Casimir bounds for Fe₇Cu₄ as an 11-site fragment of the face-centred cubic lattice

Sites 1, 2, 3, 5, 8, 9, 10 are Fe³⁺ (s = 5/2); sites 4, 6, 7, 11 are Cu²⁺ (s = 1/2). H = Σ J Sᵢ·Sⱼ over 24 bonds (model values, cm⁻¹):
J = 40 on 1–4, 2–6, 3–4, 3–6, 3–7, 4–8, 4–9, 5–7, 6–8, 6–10, 7–9, 7–10, 8–11, 9–11, 10–11
J = 20 on 4–6, 4–7, 6–7
J = 10 on 1–3, 2–3, 3–5, 8–9, 8–10, 9–10
Bound E₀, the lowest of its 4,478,976 energies, by splitting H into solvable pieces.

Bounds, including those in the coupled state's steps, are rounded outwards (lower ones down, upper ones up). Gaps, the slack and its shares come from the printed numbers.

If H is a sum of pieces, E₀ is at least the sum of their lowest eigenvalues. S(A) sums the spins on the sites A, so S(A)² = Σ s(s+1) + 2Σ Sᵢ·Sⱼ. Two such spins of sizes a and b, coupled to c (written a ⊗ b → c), have S(A)·S(B) = [c(c+1) − a(a+1) − b(b+1)]/2. Images are under the 6 symmetries generated by (2 5)(6 7)(8 9) and (1 2)(4 6)(9 10).

Minimizing each bond, E₀ ≥ −6×10×(5/2)×(5/2 + 1) − 15×40×(1/2)×(5/2 + 1) − 3×20×(1/2)×(1/2 + 1) = −1620. That would need S₃·S(1,2,4,5,6,7) = −3×8.75 − 3×1.75 = −31.5, below its minimum −25.

A star is a site with some of its neighbours. A linear program shares the couplings among stars:
  10 S₃·S(1,2,4,5,6,7) ≥ −10×(5/2)×(9 + 1) = −250
  10 S₄·S(1,6,7,8,9) ≥ −10×(1/2)×(17/2 + 1) = −47.5; likewise S₆·S(2,4,7,8,10) and S₇·S(4,5,6,9,10)
  30 S₄·S(1,3,8,9) ≥ −30×(1/2)×(10 + 1) = −165; likewise S₆·S(2,3,8,10) and S₇·S(3,5,9,10)
  5 S₈·S(9,10,11) ≥ −5×(5/2)×(11/2 + 1) = −81.25; likewise S₉·S(8,10,11) and S₁₀·S(8,9,11)
  35 S₁₁·S(8,9,10) ≥ −35×(1/2)×(15/2 + 1) = −148.75
Pairs in several pieces get their full J: 30 + 10 = 40 on 1–4, 3–4, 4–8; 2×10 = 20 on 4–6; 2×5 = 10 on 8–9; 35 + 5 = 40 on 8–11 (and pairs equivalent by symmetry). So E₀ ≥ −250 − 3×47.5 − 3×165 − 3×81.25 − 148.75 = −1280. No weights do better: ⟨Sᵢ·Sⱼ⟩ = −85/12 on 1–3, 2–3, 3–5; −1.75 on 1–4, 2–6, 5–7; −1.25 on 3–4, 3–6, 3–7, 4–8, 4–9, 6–8, 6–10, 7–9, 7–10; −0.25 on 4–6, 4–7, 6–7; −89/12 on 8–9, 8–10, 9–10; −17/12 on 8–11, 9–11, 10–11 obeys all such inequalities at this energy. But it makes S(8,9,10,11)² = 27 + 2×(−3×89/12 − 3×17/12) = −26, below its minimum 0.

Adding triangles and tetrahedra:
  5 S₄·S(1,3,6,8,9) ≥ −5×(1/2)×(21/2 + 1) = −28.75 [6 images]
  20 S₄·S(1,3,8,9) ≥ −20×(1/2)×(10 + 1) = −110; likewise S₆·S(2,3,8,10) and S₇·S(3,5,9,10)
  5 S(8,9,10,11)² ≥ 0
  30 S₁₁·S(8,9,10) ≥ −30×(1/2)×(15/2 + 1) = −127.5
  5 S(1,3,4)² ≥ 5×(1/2)×(3/2) = 3.75; likewise S(2,3,6)² and S(3,5,7)²
  5 S(4,6,8)² ≥ 5×(3/2)×(5/2) = 18.75; likewise S(4,7,9)² and S(6,7,10)²
Pairs in several pieces get their full J: 20 + 10 + 2×5 = 40 on 1–4, 3–4, 4–8; 10 + 2×5 = 20 on 4–6; 30 + 10 = 40 on 8–11 (and pairs equivalent by symmetry). Subtract the squares' s(s+1) terms, 50×0.75 + 60×8.75 = 562.5. So E₀ ≥ −6×28.75 − 3×110 − 127.5 + 3×3.75 + 3×18.75 − 562.5 = −1125. Bicliques such as S(4,10)·S(6,7,8,9) gain nothing.

S(A)², S(B)² and S(A)·S(B) commute, so mixed pieces are solvable too, bonded or not:
  −0.1 S(1,3,6)·S(8,9,11) + 0.05 S(1,3,6)² + 0.05 S(8,9,11)² is least at 1/2 ⊗ 1/2 → 1: −0.1×0.25 + 0.05×0.75 + 0.05×0.75 = 0.05 [6 images]
  12.9 S₄·S(1,3,6,8,9) + 0.6 S(1,3,6,8,9)² is least at 1/2 ⊗ 9/2 → 4: 12.9×(−2.75) + 0.6×24.75 = −20.625 [6 images]
  2 S₄·S(1,3,8,9,11) + 0.1 S(1,3,8,9,11)² is least at 1/2 ⊗ 9/2 → 4: 2×(−2.75) + 0.1×24.75 = −3.025 [3 images]
  −1.3 S(1,3)·S(6,8,9) + 1.2 S(1,3)² + 0.2 S(6,8,9)² is least at 2 ⊗ 11/2 → 15/2: −1.3×11 + 1.2×6 + 0.2×35.75 = 0.05 [6 images]
  10.8 S₄·S(1,3,8,9) + 0.45 S(1,3,8,9)² is least at 1/2 ⊗ 6 → 11/2: 10.8×(−3.5) + 0.45×42 = −18.9 [3 images]
  −3 S₄·S(6,7,10,11) + 0.3 S(6,7,10,11)² is least at 1/2 ⊗ 2 → 5/2: −3×1 + 0.3×6 = −1.2 [3 images]
  −0.7 S(8,9)·S(1,3,4) + 0.1 S(8,9)² + 0.7 S(1,3,4)² is least at 5 ⊗ 5/2 → 15/2: −0.7×12.5 + 0.1×30 + 0.7×8.75 = 0.375 [3 images]
  38.6 S₁₁·S(8,9,10) + 2.65 S(8,9,10)² is least at 1/2 ⊗ 7/2 → 3: 38.6×(−2.25) + 2.65×15.75 = −45.1125
  0.1 S₁·S₃ ≥ −0.1×(5/2)×(5/2 + 1) = −0.875; likewise S₂·S₃ and S₃·S₅
  −0.4 S₄·S₆ ≥ −0.4×(1/2)×(1/2) = −0.1; likewise S₄·S₇ and S₆·S₇
Pairs in several pieces get their full J: 2×2.4 + 1.4 + 2×1.2 + 0.9 + 0.2 + 3×0.1 = 10 on 1–3; 2×12.9 + 10.8 + 2 + 1.4 = 40 on 1–4; 1.2 + 0.1 − 1.3 = 0 on 1–6; 2×1.2 + 0.9 + 0.2 − 2×0.1 − 0.7 − 2×1.3 = 0 on 1–8; 0.2 − 2×0.1 = 0 on 1–11; 2×12.9 + 10.8 + 2 + 1.4 + 2×1.2 + 2×0.1 − 2×1.3 = 40 on 3–4; 4×1.2 + 2×0.9 + 2×0.2 − 4×0.1 − 2×0.7 − 4×1.3 = 0 on 3–8; 3×0.2 − 6×0.1 = 0 on 3–11; 2×12.9 + 0.6 − 0.4 − 2×3 = 20 on 4–6; 2×12.9 + 10.8 + 2 + 1.2 + 0.6 + 0.4 − 0.1 − 0.7 = 40 on 4–8; 2×1.2 + 2×0.4 − 2×0.1 − 3 = 0 on 4–10; 2 + 2×0.6 − 2×0.1 − 3 = 0 on 4–11; 5.3 + 2×1.2 + 0.9 + 2×0.4 + 2×0.2 + 2×0.1 = 10 on 8–9; 38.6 + 0.6 + 2×0.2 + 4×0.1 = 40 on 8–11 (and pairs equivalent by symmetry). Subtract the squares' s(s+1) terms, 52.65×8.75 + 10.5×0.75 = 468.5625. So E₀ ≥ 6×0.05 − 6×20.625 − 3×3.025 + 6×0.05 − 3×18.9 − 3×1.2 + 3×0.375 − 45.1125 − 3×0.875 − 3×0.1 − 468.5625 = −708.

Any state's mean energy bounds E₀ from above. A collinear state with 3, 8, 9, 10 down frustrates 1–4, 2–6, 4–6, 4–7, 5–7, 6–7, 8–9, 8–10, 9–10 and gives −3×62.5 − 12×50 + 3×5 + 3×50 + 3×62.5 = −435. In a coupled state Sᵢ acts as gᵢS(A) (projection theorem), with g = 1 at first. Joining A to B adds the energy K times the product S(A)·S(B), where K = Σ J gᵢgⱼ over the bonds between them:
  Align S(1,7) to 3: g = 1/6 for s = 1/2 and 5/6 for s = 5/2.
  Align S(4,5,10) to 11/2: g = 1/11 for s = 1/2 and 5/11 for s = 5/2.
  S₉ with S₁₁, 5/2 ⊗ 1/2 → 2: product (6 − 8.75 − 0.75)/2 = −1.75, K = 40, energy −70; g scales by (8.75 − 1.75)/6 = 7/6 and −1/6.
  S(4,5,10) with S₈, 11/2 ⊗ 5/2 → 3: product (12 − 35.75 − 8.75)/2 = −16.25, K = 40×(1/11) + 10×(5/11) = 90/11, energy −2925/22; g scales by (35.75 − 16.25)/12 = 13/8 and −5/8.
  S₃ with S(9,11), 5/2 ⊗ 2 → 9/2: product (24.75 − 8.75 − 6)/2 = 5, K = 0, energy 0; g scales by (8.75 + 5)/24.75 = 5/9 and 4/9.
  S(1,7) with S(4,5,8,10), 3 ⊗ 3 → 3: product (12 − 12 − 12)/2 = −6, K = 40×(13/88)×(5/6) + 20×(13/88)×(1/6) + 2×40×(1/6)×(65/88) = 2015/132, energy −2015/22; g scales by 1/2 and 1/2.
  S₂ with S₆, 5/2 ⊗ 1/2 → 2: product (6 − 8.75 − 0.75)/2 = −1.75, K = 40, energy −70; g scales by (8.75 − 1.75)/6 = 7/6 and −1/6.
  S(1,4,5,7,8,10) with S(3,9,11), 3 ⊗ 9/2 → 3/2: product (3.75 − 12 − 24.75)/2 = −16.5, K > 11.2464, energy < −185.56; g scales by (12 − 16.5)/3.75 = −6/5 and 11/5.
  S(1,3,4,5,7…11) with S(2,6), 3/2 ⊗ 2 → 1/2: product (0.75 − 3.75 − 6)/2 = −4.5, K = 10×(7/6)×(11/9) + 40×(−1/6)×(11/9) + 20×(−1/6)×(−39/440) + 20×(−1/6)×(−1/10) + 40×(−1/6)×(3/8) + 40×(−39/88)×(−1/6) = 259/36, energy −32.375.
So E₀ ≤ −2×70 − 2925/22 − 2015/22 − 185.56 − 32.375 < −582.48, with S = 1/2.

method | certified E₀ | relative gap to −650.28
24 bonds | ≥ −1620.00 | 149%
+ 313 stars | ≥ −1280.00 | 96.8%
+ 19 triangles and tetrahedra | ≥ −1125.00 | 73%
+ 57 bicliques | ≥ −1125.00 | 73%
37 pieces as above | ≥ −708.00 | 8.9%
best mixed pieces found on pairs, ≤ 6 connected sites, stars or bicliques (0.3 s) | ≥ −704.60 | 8.4%
SDP, ⟨O†O⟩ ≥ 0 for O linear in the spins (16 moments, <0.1 s) | ≥ −1060.64 | 63%
SDP, O quadratic (280 moments, 0.3 s) | ≥ −680.78 | 4.7%
collinear | ≤ −435.00 | 33%
coupled | ≤ −582.48 | 10%
matrix-product state (80 multiplets kept, S = 3/2, 6 s) | ≤ −650.28 | 0

Uncertified ⟨Sᵢ·Sⱼ⟩, averaged over images, in the matrix-product state (coupled state in brackets): −5.33 (−4.54) on 1–3, −0.45 (−1.08) on 1–4, −0.64 (−0.17) on 3–4, −0.03 (−0.10) on 4–6, −0.87 (−0.60) on 4–8, −2.42 (−2.62) on 8–9, −0.63 (−0.56) on 8–11. The last split's slack, −650.28 + 708 = 57.72, divides among its pieces by how far their means in that state (from unrounded correlations) exceed their minima:
piece | mean | minimum | share with images
−1.3 S(1,3)·S(6,8,9) + 1.2 S(1,3)² + 0.2 S(6,8,9)² | 4.72 | 0.05 | 49%
−0.7 S(8,9)·S(1,3,4) + 0.1 S(8,9)² + 0.7 S(1,3,4)² | 3.05 | 0.375 | 14%
12.9 S₄·S(1,3,6,8,9) + 0.6 S(1,3,6,8,9)² | −19.3 | −20.625 | 14%
10.8 S₄·S(1,3,8,9) + 0.45 S(1,3,8,9)² | −17.7 | −18.9 | 6%
38.6 S₁₁·S(8,9,10) + 2.65 S(8,9,10)² | −41.8 | −45.1125 | 6%
−0.1 S(1,3,6)·S(8,9,11) + 0.05 S(1,3,6)² + 0.05 S(8,9,11)² | 0.49 | 0.05 | 5%
−3 S₄·S(6,7,10,11) + 0.3 S(6,7,10,11)² | −0.49 | −1.2 | 4%
0.1 S₁·S₃ | −0.53 | −0.875 | 2%
2 S₄·S(1,3,8,9,11) + 0.1 S(1,3,8,9,11)² | −2.80 | −3.025 | 1%
−0.4 S₄·S₆ | 0.01 | −0.1 | 1%
Rounding makes the shares total 102%.